Searching for the best lower bound from a fixed number of operators: some out-of-plane π and unpaired electrons of Cu(NH₃)(CN)₃⁻ with its Cu–C10 bond stretched to 2.15 Å

Cu(NH₃)(CN)₃⁻, square planar at the metal, with its Cu–C10 bond stretched from 1.83 to 2.15 Å. Bond lengths in Å: C6–N7, C8–N9, C10–N11 1.17. We keep 7 electrons in 7 localized ROHF/6-31G orbitals of the doublet, and freeze the other 72. Filled in the mean field: 1 = π(C8–N9), 2 = π(C6–N7), 3 = π(C10–N11). Half filled: 4 = d(Cu). Empty: 5 = π*(C8–N9), 6 = π*(C6–N7), 7 = π*(C10–N11).

Let a_p and b_p remove an up and a down electron from orbital p, and E_pq = a_p†a_q + b_p†b_q. Then H = Σ h_pq E_pq + ½ Σ (pq|rs) (E_pq E_rs − δ_qr E_ps) is defined by these rounded integrals, with h_pq = h_qp and (pq|rs) = (qp|rs) = (rs|pq). Any others are set to zero. That can drop small repulsion integrals, apart from their mean field, which we add to h. With that and the rounding, this H is only a model of the active space. Energies are in millihartree.
h11 = −1512, h22 = −1559, h33 = −1451, h44 = −1728, h55 = −1168, h66 = −1215, h77 = −1100, h12 = −6, h13 = −2, h15 = −69, h17 = −1, h23 = −3, h26 = −75, h35 = −1, h37 = −52, h45 = 1, h47 = 1, h56 = −18, h57 = −3, h67 = −14
(11|11) = 501, (11|22) = 148, (11|33) = 101, (11|44) = 219, (11|55) = 513, (11|66) = 153, (11|77) = 105, (22|22) = 500, (22|33) = 139, (22|44) = 220, (22|55) = 154, (22|66) = 513, (22|77) = 145, (33|33) = 505, (33|44) = 192, (33|55) = 104, (33|66) = 143, (33|77) = 513, (44|44) = 961, (44|55) = 243, (44|66) = 243, (44|77) = 211, (55|55) = 552, (55|66) = 160, (55|77) = 109, (66|66) = 553, (66|77) = 150, (77|77) = 551
(14|14) = 2, (15|15) = 155, (24|24) = 2, (26|26) = 155, (37|37) = 154, (45|45) = 3, (46|46) = 3, (47|47) = 2
(11|12) = −2, (11|15) = −42, (11|16) = −9, (11|17) = −3, (11|25) = 7, (11|26) = 18, (11|35) = 2, (11|37) = 12, (22|12) = −2, (22|15) = 18, (22|16) = 6, (22|23) = −2, (22|25) = −10, (22|26) = −41, (22|27) = −7, (22|36) = 4, (22|37) = 17, (33|15) = 12, (33|17) = 2, (33|23) = −2, (33|26) = 15, (33|27) = 5, (33|35) = −3, (33|36) = −6, (33|37) = −46, (44|12) = 3, (44|15) = 52, (44|23) = 2, (44|26) = 53, (44|37) = 41, (44|56) = −2, (44|57) = −2, (55|12) = −2, (55|15) = −23, (55|16) = −9, (55|17) = −3, (55|25) = 7, (55|26) = 20, (55|35) = 2, (55|37) = 13, (55|56) = −2, (66|12) = −2, (66|15) = 20, (66|16) = 6, (66|23) = −2, (66|25) = −11, (66|26) = −24, (66|27) = −8, (66|36) = 4, (66|37) = 18, (66|56) = −2, (66|67) = −2, (77|15) = 13, (77|17) = 2, (77|26) = 17, (77|27) = 5, (77|35) = −3, (77|36) = −6, (77|37) = −18
(12|15) = 3, (12|26) = 3, (14|45) = 2, (15|26) = 6, (15|37) = 3, (15|56) = −4, (23|26) = 2, (23|37) = 2, (24|46) = 2, (26|37) = 5, (26|56) = −5, (26|67) = −3, (37|67) = −3

E₀ is the lowest energy of this finite-basis H for 7 electrons with total spin 1/2. ⟨H⟩ is linear in the moments γ_pq = ⟨E_pq⟩ and Γ(pq|rs) = ⟨E_pq E_rs⟩ − δ_qr γ_ps, the spin-free one- and two-electron reduced density matrices (RDMs). As H is real, we can take the state to be real, with γ_pq = γ_qp and Γ(pq|rs) = Γ(rs|pq) = Γ(qp|sr). Minimizing ⟨H⟩ over all values of the moments that meet a chosen set of necessary conditions is a semidefinite program, and gives a lower bound (the variational 2-RDM method, or bootstrap).

Our operators are the excitations E_pq, the triplet excitations M_pq = √6 b_p†a_q, the singlet pairs S_pq = b_q a_p + b_p a_q, the triplet pairs T_pq = √6 a_q a_p, the hole pairs S† and T†, and c_p = √2 a_p and c†. The square roots only clear fractions. Averaging a state over all directions of its spin leaves γ and Γ unchanged, so we always do so, for trial states too. Then γ and Γ determine the averages of our operators' products. Normal ordering gives
⟨E_pq†E_rs⟩ = δ_pr γ_qs + Γ(qp|rs)
⟨M_pq†M_rs⟩ = 3δ_pr γ_qs − Γ(qp|rs) − 2Γ(qs|rp)
⟨S_pq†S_rs⟩ = Γ(pr|qs) + Γ(ps|qr)
For holes, add 2δ_pq w_rs + 2δ_rs w_pq − δ_ps w_rq − δ_rq w_ps to each Γ(pq|rs), where w = δ − γ.

The N-representability conditions that we impose are:
- Sum rules, two for the number of electrons and one for the total spin: Σ γ_pp = 7, Σ_r Γ(pq|rr) = 6γ_pq and Σ Γ(pq|qp) = −12.
- Box bounds: 0 ≤ γ_pp ≤ 2, 0 ≤ Γ(pp|qq) ≤ 4, and any other γ is within ±1 and Γ within ±2.
- ⟨A†A⟩ ≥ 0 for each single operator A above.
- The square O†O has ⟨O†O⟩ ≥ 0 for every real combination O of the operators in a chosen basis, so that their moment matrix ⟨A†B⟩ is positive semidefinite. It has a block for each type of operator, and the constant 1 counts as type E. Complete blocks give the P (S, T), Q (S†, T†) and G (E, M) conditions.

This H is small enough to diagonalize, so we do that first. To make a trial state, we take the main kets of the exact lowest state, and optimize and round their amplitudes. This trial state, which we don't normalize, gives an upper bound. In its kets, pq creates the singlet pair a_p†b_q† + a_q†b_p†, pp creates a_p†b_p†, and a lone p creates a_p†.
ψ = 100|11 22 33 4⟩ − 18|11 22 77 4⟩ − 18|11 33 66 4⟩ − 18|22 33 55 4⟩ + 3|11 66 77 4⟩ + 3|22 55 77 4⟩ + 3|33 55 66 4⟩
Its energy is U ≈ −6540.231, and its correlation energy, counted from its first ket, is 84. The orbitals hold 1.94, 1.94, 1.94, 1.00, 0.06, 0.06 and 0.06 electrons. By the gap we mean U minus the lower bound, and by a gain or loss a rise or fall of the lower bound. We also solve with complete blocks beforehand, and use that bound and E₀ to judge our progress and decide when to stop.

We start with the operators that come nearest to annihilating ψ, those whose ⟨A†A⟩ in ψ is under 0.7 times its average over all states with this number and spin:
Block E: all but the constant, E11, E22, E33, E41, E42, E43, E51, E52, E53, E54, E61, E62, E63, E64, E71, E72, E73 and E74
Block M: all but M41, M42, M43, M44, M51, M52, M53, M54, M61, M62, M63, M64, M71, M72, M73 and M74
Block S: all but S11, S12, S13, S14, S22, S23, S24, S33 and S34
Block S†: all but S45†, S46†, S47†, S55†, S56†, S57†, S66†, S67† and S77†
Block T: all but T12, T13, T14, T23, T24 and T34
Block T†: all but T45†, T46†, T47†, T56†, T57† and T67†
Block c: c5, c6, c7
Block c†: c1†, c2†, c3†
The bound is then −7685.

We may add 15 operators, and want the smallest gap. We first choose them greedily. At each step we look for single operators or small groups that would rule out the current minimizer, and shortlist them, mainly by cheap estimates that use ψ. We try each candidate by solving again, and keep the one that raises the bound most per operator. Those that we show or work through are picked afterwards: the winner, and a sample that favours large gains and violations. Choices are made before rounding, and ties or very near ties are broken arbitrarily. Gains, losses and computed bounds follow from the rounded gaps, so a very small gain or loss shows as zero. Moments, matrix entries, weights and other diagnostics are each rounded from unrounded values, so they can disagree in the last digits, or show as zero when small. Numbers are computed in floating point unless they are called proved. Proved bounds are rounded outwards, and the windows between them come from the printed numbers, as do percentages. By the minimizer we mean the optimal moments, taken near their analytic centre if they aren't unique.

The dual solution is a certificate: it writes ⟨H⟩ as the bound plus nonnegative terms, such as weighted squares. A term's slack is its value in ψ, so the slacks add up to the gap and show where the bound, or ψ, falls short. In a tight certificate, an operator's square can therefore have a large weight only if the operator nearly annihilates ψ. A certificate's split into squares isn't unique, so squares that we quote in different places can come from different splits.

Step 1. The gap is 1145. We try 31 candidates, and show 13.
Slack in each block or other part of the certificate, leaving out any that rounds to zero: box bounds 980, single operators 44, E 62, M 2, S 23, S† 33, T† 1.
Terms with most slack, taking at most one from each block: 155(2 + Γ(15|15)) has 256; 155(2 + Γ(26|26)) has 256.
(a) The minimizer has Γ(15|15) = −2 (−0.35 in ψ; coefficient 155 in ⟨H⟩, counting every term with this moment), Γ(11|11) = 0 (1.94 in ψ), γ55 = 1.00 (0.06 in ψ), γ11 = 1.00 and Γ(55|55) = 0.00. For O = S11† + S55†,
⟨O†O⟩ = [4 − 4γ11 + 2Γ(11|11)] + [4 − 4γ55 + 2Γ(55|55)] + 4Γ(15|15) = 0.00 + 0.00 − 8.00 = −8.00, against 2.6 in ψ.
Adding S55† would constrain Γ(15|15), whose box-bound term has slack 256. It gains 333.
(b) The minimizer has γ26 = 0.71 (0.00 in ψ; coefficient −150 in ⟨H⟩), Γ(24|46) = −2 (0.00 in ψ; coefficient 4 in ⟨H⟩), γ22 = 1.03 (1.94 in ψ), γ66 = 0.97, Γ(22|44) = 1.94, Γ(24|42) = −0.94, Γ(26|44) = −0.74, Γ(44|66) = 0.55 and Γ(46|64) = −0.54. For O = M42 − 0.8 M46,
⟨O†O⟩ = [3γ22 − 2Γ(22|44) − Γ(24|42)] + 0.64[3γ66 − 2Γ(44|66) − Γ(46|64)] − 1.6[3γ26 − Γ(24|46) − 2Γ(26|44)] = 0.15 + 1.50 − 8.98 = −7.33, against 3.0 in ψ.
Adding M42 would constrain Γ(24|46), whose box-bound term has slack 8. It gains 18. The new minimizer satisfies this square mainly by moving Γ(24|46) from −2 to 2.
Gains from other candidates: E11 → 175; E62 → 264; M53 → 50; M62 → 184; M71 → 47; S11 → 331; S22 → 309; S33 → 329; S66† → 311; S77† → 331; T13 → 28.
We keep S55†, which puts a singlet pair into π*(C8–N9).

Step 2. The gap is 812. We try 31 candidates, and show 8.
Slack by part: box bounds 637, single operators 26, E 65, M 4, S 19, S† 60, T† 1.
(a) The minimizer has Γ(37|37) = −2 (−0.35 in ψ; coefficient 154 in ⟨H⟩), Γ(33|33) = 0.00 (1.94 in ψ), γ77 = 1.00 (0.06 in ψ), γ33 = 1.00 and Γ(77|77) = 0.00. For O = S33† + S77†,
⟨O†O⟩ = [4 − 4γ33 + 2Γ(33|33)] + [4 − 4γ77 + 2Γ(77|77)] + 4Γ(37|37) = 0.00 + 0.00 − 8.00 = −8.00, against 2.6 in ψ.
Adding S77† would constrain Γ(37|37), whose box-bound term has slack 255. It gains 319.
(b) The minimizer has Γ(26|26) = −2 (−0.35 in ψ; coefficient 155 in ⟨H⟩) and Γ(22|22) = 0.35 (1.94 in ψ). For A = S22† and B = S66†,
⟨A†A⟩ = 4 − 4γ22 + 2Γ(22|22) = 0.00
⟨A†B⟩ = 2Γ(26|26) = −4, ⟨B†B⟩ = 4 − 4γ66 + 2Γ(66|66) = 0.70
So O = A + 0.9B has ⟨O†O⟩ = −6.6, against 2.0 in ψ.
Adding S66† would constrain Γ(26|26), whose box-bound term has slack 256. It gains 307.
(c) The minimizer has γ26 = 0.75 (0.00 in ψ; coefficient −150 in ⟨H⟩), Γ(24|46) = −2 (0.00 in ψ; coefficient 4 in ⟨H⟩), γ22 = 1.18 (1.94 in ψ), γ66 = 0.83, Γ(22|44) = 1.98, Γ(24|42) = −0.98, Γ(26|44) = −0.58, Γ(44|66) = 0.52 and Γ(46|64) = −0.51. For O = M42 − 0.9 M46,
⟨O†O⟩ = [3γ22 − 2Γ(22|44) − Γ(24|42)] + 0.81[3γ66 − 2Γ(44|66) − Γ(46|64)] − 1.8[3γ26 − Γ(24|46) − 2Γ(26|44)] = 0.56 + 1.59 − 9.74 = −7.59, against 3.0 in ψ.
Adding M42 would constrain Γ(24|46), whose box-bound term has slack 8. It gains 17. The new minimizer satisfies this square mainly by moving Γ(24|46) from −2 to 2.
Gains from other candidates: E33 and E62 → 361; M44 → 14; M63 → 34; M73 → 174; S22 → 305.
We keep S77†, which puts a singlet pair into π*(C10–N11). To see why S33† and S77† go together, note that S33†|11 22 77 4⟩ = S77†|11 22 33 4⟩. These kets have amplitudes −18 and 100 in ψ, so they cancel in S33† + 0.18 S77†. Its square averages to 0.0001 in ψ, against 0.12 for S33† alone. The new certificate has S77† in the square of S33† + 0.42 S77† + 0.16 S37† − 0.03 S36† + …, with weight 92, and its cross terms with S77† supply all of the coefficient 154 of Γ(37|37) in ⟨H⟩.

Step 3. The gap is 493. We try 28 candidates.
Terms with most slack: 155(2 + Γ(26|26)) has 256.
The off-diagonal moments that lower the minimizer's energy most, relative to ψ, are Γ(26|26) = −2 (−0.35 in ψ; coefficient 155 in ⟨H⟩), γ26 = 0.79 (0.00 in ψ; coefficient −150 in ⟨H⟩) and Γ(22|26) = 0.79 (0.00 in ψ; coefficient −82 in ⟨H⟩).
As a check, we then solve for each operator not yet in block E, with these gains: the constant → 88; E11 → 57; E22 → 78; E33 → 69; E41 → 5; E42 → 3; E43 → 0; E51 → 46; E52 → 0; E53 → 0; E54 → 5; E61 → 2; E62 → 257; E63 → 4; E64 → 7; E71 → 0; E72 → 0; E73 → 34; E74 → 0.
And for each not yet in block M: M41 → 7; M42 → 14; M43 → 0; M44 → 13; M51 → 0; M52 → 11; M53 → 4; M54 → 5; M61 → 12; M62 → 189; M63 → 15; M64 → 7; M71 → 5; M72 → 12; M73 → 0; M74 → 0.
And for each not yet in block S: S11 → 17; S12 → 2; S13 → 0; S14 → 8; S22 → 280; S23 → 5; S24 → 7; S33 → 8; S34 → 0.
The best of these is also the best of our candidates. We keep S22, which takes a singlet pair from π(C6–N7). Note that S66|11 33 66 4⟩ = S22|11 22 33 4⟩. These kets have amplitudes −18 and 100 in ψ, so they cancel in S66 + 0.18 S22. Its square averages to 0.0001 in ψ, against 0.12 for S66 alone. The new certificate has S22 in the square of S66 + 0.41 S22 − 0.24 S26 + 0.03 S36 + …, with weight 94, and its cross terms with S22 supply all of the coefficient 155 of Γ(26|26) in ⟨H⟩.

Step 4. The gap is 212.5. We try 25 candidates, and show 11.
Terms with most slack: the square of S11† + 0.75 S15† + 0.51 S55† − 0.04 S26† + … with weight 63 has 27; the square of E44 + 0.87 E26 + 0.82 E15 + 0.52 E37 + … with weight 25 has 27.
(a) The minimizer has Γ(14|45) = −2 (0.00 in ψ; coefficient 4 in ⟨H⟩), γ11 = 1.71, γ15 = 0.17, γ55 = 0.29, Γ(14|41) = −0.69 and Γ(45|54) = −0.11. For O = E45 + 0.8 E41,
⟨O†O⟩ = [γ55 + Γ(45|54)] + 0.64[γ11 + Γ(14|41)] + 1.6[γ15 + Γ(14|45)] = 0.18 + 0.65 − 2.93 = −2.10, against 0.65 in ψ.
Adding E41 gains 5.1. The new minimizer satisfies this square mainly by moving Γ(14|45) from −2 to −0.86.
(b) The minimizer has Γ(14|45) = −2 (0.00 in ψ; coefficient 4 in ⟨H⟩). For A = S14† and B = S45†,
⟨A†A⟩ = 2 − γ11 − γ44 + Γ(11|44) + Γ(14|41) = 0.26
⟨A†B⟩ = −γ15 + Γ(14|45) + Γ(15|44) = −2.57, ⟨B†B⟩ = 2 − γ44 − γ55 + Γ(44|55) + Γ(45|54) = 0.72
So O = A + 0.9B has ⟨O†O⟩ = −3.8, against 0.82 in ψ.
Adding S45† gains 8.0.
(c) The minimizer has Γ(24|46) = −2 (0.00 in ψ; coefficient 4 in ⟨H⟩), γ44 = 1, γ66 = 0.26, Γ(22|66) = 0.00, Γ(26|44) = −0.44, Γ(26|62) = 0.00 and Γ(44|44) = 0.00. For O = M26 − 0.8 M44,
⟨O†O⟩ = [3γ66 − 2Γ(22|66) − Γ(26|62)] + 0.64[3γ44 − 3Γ(44|44)] + 1.6[2Γ(24|46) + Γ(26|44)] = 0.78 + 1.92 − 7.10 = −4.40, against 2.1 in ψ.
Adding M44 gains 13.7.
Gains from other candidates: the constant → 65.2; E42 → 6.3; E51 → 45.0; E51, E62 and E73 → 80.9; E73 → 36.0; M53 → 4.9; M71 → 5.2; S24 → 8.3.
We keep the constant.

In tables, O combines the new operators, and perhaps some already in the basis, so that its square has a negative average at the minimizer.

Steps 5 to 15, showing only what we keep:
step | gap | add | O | ⟨O†O⟩ | in ψ | gain
5 | 147.3 | E62 | E37 + 0.7 E62 | −1.7 | 1.0 | 41.6
6 | 105.7 | S11 | S55 + 0.3 S11 | −0.36 | 0.057 | 25.3
7 | 80.4 | E33 | E77 − 0.9 E44 − 0.6 E55 + 0.5 E33 | −0.21 | 0.083 | 23.4
8 | 57.0 | E22 | E44 − 0.5 E22 | −0.10 | 0.031 | 18.5
9 | 38.5 | E73 | E15 + 0.6 E73 | −1.6 | 0.76 | 16.0
10 | 22.51 | M44 | M26 − 0.7 M44 | −4.0 | 1.7 | 14.33
11 | 8.18 | E51 | E15 + E26 + 0.3 E51 + 0.3 E62 | −0.22 | 0.057 | 3.49
12 | 4.69 | M62 | M26 − 0.2 M44 − 0.2 M62 | −0.077 | 0.12 | 1.17
13 | 3.52 | M51 | M15 − 0.2 M44 − 0.2 M51 | −0.11 | 0.12 | 1.16
14 | 2.364 | T56† | T26† − 0.07 T56† | −0.026 | 0.028 | 0.373
15 | 1.991 | T67† | T26† + 0.1 T67† | −0.041 | 0.056 | 0.436

With 15 operators added, the bound is −6541.786 and the gap is 1.555.

Later choices can make earlier ones redundant, so we next try swaps. We take out each of the added operators in turn, try up to 20 likely others in its place, and list the best of them. For up to seven rounds we make the best swap, unless it gains very little. After the first round, a table may show only the best swap and a random sample of the others.

Swap 1. The gap is 1.555.
Off the diagonal, the energy is lowered most by Γ(15|15) = −0.356 (−0.347 in ψ; coefficient 155 in ⟨H⟩), Γ(33|37) = 0.015 (0.000 in ψ; coefficient −92 in ⟨H⟩) and γ37 = 0.012 (0.000 in ψ; coefficient −104 in ⟨H⟩).
take out | gap without it | put in | gap then
1 | 29.10 | E11 | 1.555
E22 | 22.16 | E11 | 1.555
E33 | 28.15 | E11 | 1.555
E51 | 5.34 | E54 | 5.15
E62 | 6.21 | S66† | 5.95
E73 | 6.36 | S33 | 4.74
M44 | 17.81 | S14 | 10.36
M51 | 2.784 | S14 | 2.176
M62 | 3.09 | S24 | 2.587
S11 | 1.581 | E54 | 1.397
S22 | 1.594 | E54 | 1.411
S55† | 1.564 | E54 | 1.385
S77† | 16.71 | M73 | 1.470
T56† | 2.138 | S56† | 1.610
T67† | 1.991 | T23 | 1.610
Without S55†, the minimizer has Γ(36|45) = −0.18 (0.00 in ψ; coefficient 0 in ⟨H⟩). For A = E36, B = E57 and C = E54,
⟨A†A⟩ = γ66 + Γ(36|63) = 0.006
⟨A†B⟩ = Γ(36|75) = 0.000, ⟨B†B⟩ = γ77 + Γ(57|75) = 0.06
⟨A†C⟩ = Γ(36|45) = −0.18, ⟨B†C⟩ = γ47 + Γ(45|57) = −0.12, ⟨C†C⟩ = γ44 + Γ(45|54) = 0.96
So O = A + 0.3B + 0.2C has ⟨O†O⟩ = −0.037, against 0.046 in ψ.
We swap S55† for E54.

Swap 2. The gap is 1.385.
Slack by part: E 0.67, M 0.51, S 0.03, S† 0.05, T 0.02, T† 0.11.
Terms with most slack: the square of M15 + 0.98 M26 − 0.44 M33 − 0.26 M47 + … with weight 11 has 0.36; the square of E37 + 0.9 E26 + 0.88 E15 − 1.3 + … with weight 73 has 0.27.
take out | gap without it | put in | gap then
1 | 44.9 | E11 | 1.385
E22 | 40.9 | E11 | 1.385
E51 | 5.21 | S47† | 4.90
E54 | 1.564 | S45† | 1.387
M51 | 2.831 | S55† | 2.205
S11 | 1.414 | S47† | 1.091
Without S11, the minimizer has γ47 = −0.18 (0.00 in ψ; coefficient 2 in ⟨H⟩), γ44 = 1.000, γ77 = 0.06, Γ(44|44) = 0.001, Γ(44|47) = 0.00, Γ(44|77) = 0.06 and Γ(47|74) = −0.03. For O = S44† − 0.3 S47†,
⟨O†O⟩ = [4 − 4γ44 + 2Γ(44|44)] + 0.09[2 − γ44 − γ77 + Γ(44|77) + Γ(47|74)] − 0.6[2Γ(44|47) − 2γ47] = 0.002 + 0.087 − 0.216 = −0.127, against 0.087 in ψ.
We swap S11 for S47†.

Swap 3. The gap is 1.091.
take out | gap without it | put in | gap then
E54 | 1.432 | S45† | 1.088
E62 | 5.78 | S66† | 5.50
M51 | 16.25 | S55† | 1.980
S47† | 1.414 | E74 | 1.091
S77† | 16.24 | M73 | 0.997
T67† | 1.522 | E72 | 1.091
Without S77†, the minimizer has Γ(37|37) = −0.56 (−0.35 in ψ; coefficient 154 in ⟨H⟩), Γ(33|77) = 0.08 (0.00 in ψ), γ33 = 1.92, γ77 = 0.08 and Γ(37|73) = 0.08. For O = M37 − 0.3 M73,
⟨O†O⟩ = [3γ77 − 2Γ(33|77) − Γ(37|73)] + 0.09[3γ33 − 2Γ(33|77) − Γ(37|73)] + 1.8Γ(37|37) = 0.00 + 0.50 − 1.01 = −0.51, against 0.085 in ψ.
We swap S77† for M73.

Swap 4. The gap is 0.997.
take out | gap without it | put in | gap then
1 | 167.6 | E11 | 0.997
E22 | 99.2 | E11 | 0.997
E33 | 281.9 | E11 | 0.997
E51 | 4.92 | S11 | 4.78
E54 | 1.334 | S45† | 0.997
E62 | 5.61 | S66† | 5.42
E73 | 4.62 | S33 | 4.38
M44 | 10.22 | S24 | 3.02
M51 | 16.17 | S55† | 1.940
M62 | 2.477 | S24 | 1.808
M73 | 16.24 | S77† | 1.091
S22 | 1.039 | M72 | 1.018
S47† | 1.316 | E74 | 0.993
T56† | 1.576 | E52 | 1.044
T67† | 1.414 | E72 | 1.019
These swaps would gain very little, if anything, so we stop.

A greedy search favours the blocks that it has already opened. So for each block that lacks more than 7 operators at the start, we also try filling it first, and using the others only once it stops gaining. In both stages we undo any last steps that gain little per operator. These are the operators picked, with the gap after each:
Block E first: E62 → 881; E51 → 649; E73 → 440; E11, E22, E33 and E74 → 63.1; E41 → 55.9; E42 → 48.8; M73 → 33.5; M51 → 18.32; M62 → 3.84; M44 → 1.973; E52 → 1.633; T23 → 1.273.
Block M first: M51 → 958; M62 → 775; M73 → 598; M52 → 578; M44 → 559; M72 → 542; M53 → 528; E33 → 367; E11 → 161.3; the constant → 28.81; E62 → 12.55; E51 → 5.22; E73 → 1.643; S45† and S47† → 1.165.
Block S first: S11 → 814; S33 → 500; S22 → 204.1; S14 → 195.5; S24 → 187.1; the constant → 125.9; E62 → 83.7; E11 → 61.0; E22 → 23.81; E51 → 8.21; E73 → 3.89; M44 → 3.39; M62 → 2.756; M51 → 2.073; T12 → 1.624.
Block S† first: S55† → 812; S77† → 493; S66† → 214.9; S45† → 206.5; S46† → 197.9; the constant → 133.9; E62 → 93.2; E11 → 66.9; E22 → 25.77; E51 → 9.38; E73 → 4.29; M44 → 3.78; M51 → 2.993; M62 → 2.171; S56† → 1.766.
We also try a beam search, with a tighter shortlist. It extends each basis by only its most promising candidates, and keeps the best four such bases of each size, counting those with equal gaps as one. It picks these, with the gap after each: S11 → 814; S33 → 500; S22 → 204.1; the constant → 139.9; E62 → 97.8; S55† → 76.8; S77† → 57.4; E73 → 43.7; E22 → 24.27; M44 → 10.85; E51 → 6.83; E11 → 4.20; M51 → 3.27; M62 → 2.212; T12 → 1.822.

We can also work downwards, by completing blocks and then repeatedly dropping the new operators that the certificate needs least, until few enough are left:
blocks completed | new operators | gap with them all | left after pruning | gap
all | 73 | 0.744 | 1, E11, E22, E33, E51, E52, E61, E62, E72, E73, M44, M51, M62, S33, S77† | 1.431
We also try completing block E or block M, but even that doesn't beat the greedy choice, so we don't prune them.

The best choice that we kept is the constant, E22, E33, E51, E54, E62, E73, M44, M51, M62, M73, S22, S47†, T56† and T67†, with a gap of 0.997 against the greedy 1.555. It has 12 operators in common with the greedy choice.

Completing every block, which gives all of P, Q and G, would leave a gap of 0.744. Adding the T1 and T2 conditions as well, ⟨O†O + OO†⟩ ≥ 0 for every cubic O, would leave 0.510.

The sum-of-squares certificate for the conditions that we chose, rounded to rational numbers and verified in exact arithmetic, proves E₀ ≥ −6541.228. These are some of its main squares:
weight | operator | slack
497 | E77 + E33 + 0.47 E22 − 3.39 + … | 0.04
242 | E66 + E22 − 0.25 E26 − 2.01 + … | 0.06
214 | E37 + 0.18 E73 + … | 0.09
210 | E26 + 0.18 E62 + … | 0.09
200 | E15 + 0.18 E51 + … | 0.09
72 | M15 + 0.19 M11 − 0.18 M51 + 0.12 M55 + … | 0.09
The sum E33 + E77 counts the electrons in π(C10–N11) and π*(C10–N11) together, and that number fluctuates much less than its parts: its variance is 0 in ψ, against 0.12 for E77 alone.
The sum E22 + E66 counts the electrons in π(C6–N7) and π*(C6–N7) together, and that number fluctuates much less than its parts: its variance is 0 in ψ, against 0.12 for E66 alone.
Note that E37|11 22 77 4⟩ = E73|11 22 33 4⟩. These kets have amplitudes −18 and 100 in ψ, so they cancel in E37 + 0.18 E73. Its square averages to 0.00007 in ψ, against 0.062 for E37 alone.

With the trial state, we have proved −6541.228 ≤ E₀ ≤ −6540.231, a window of 0.997, or 1.2% of ψ's correlation energy. Our earlier diagonalization gave E₀ ≈ −6540.740, so the lower bound is off by 0.488 and the upper by 0.509.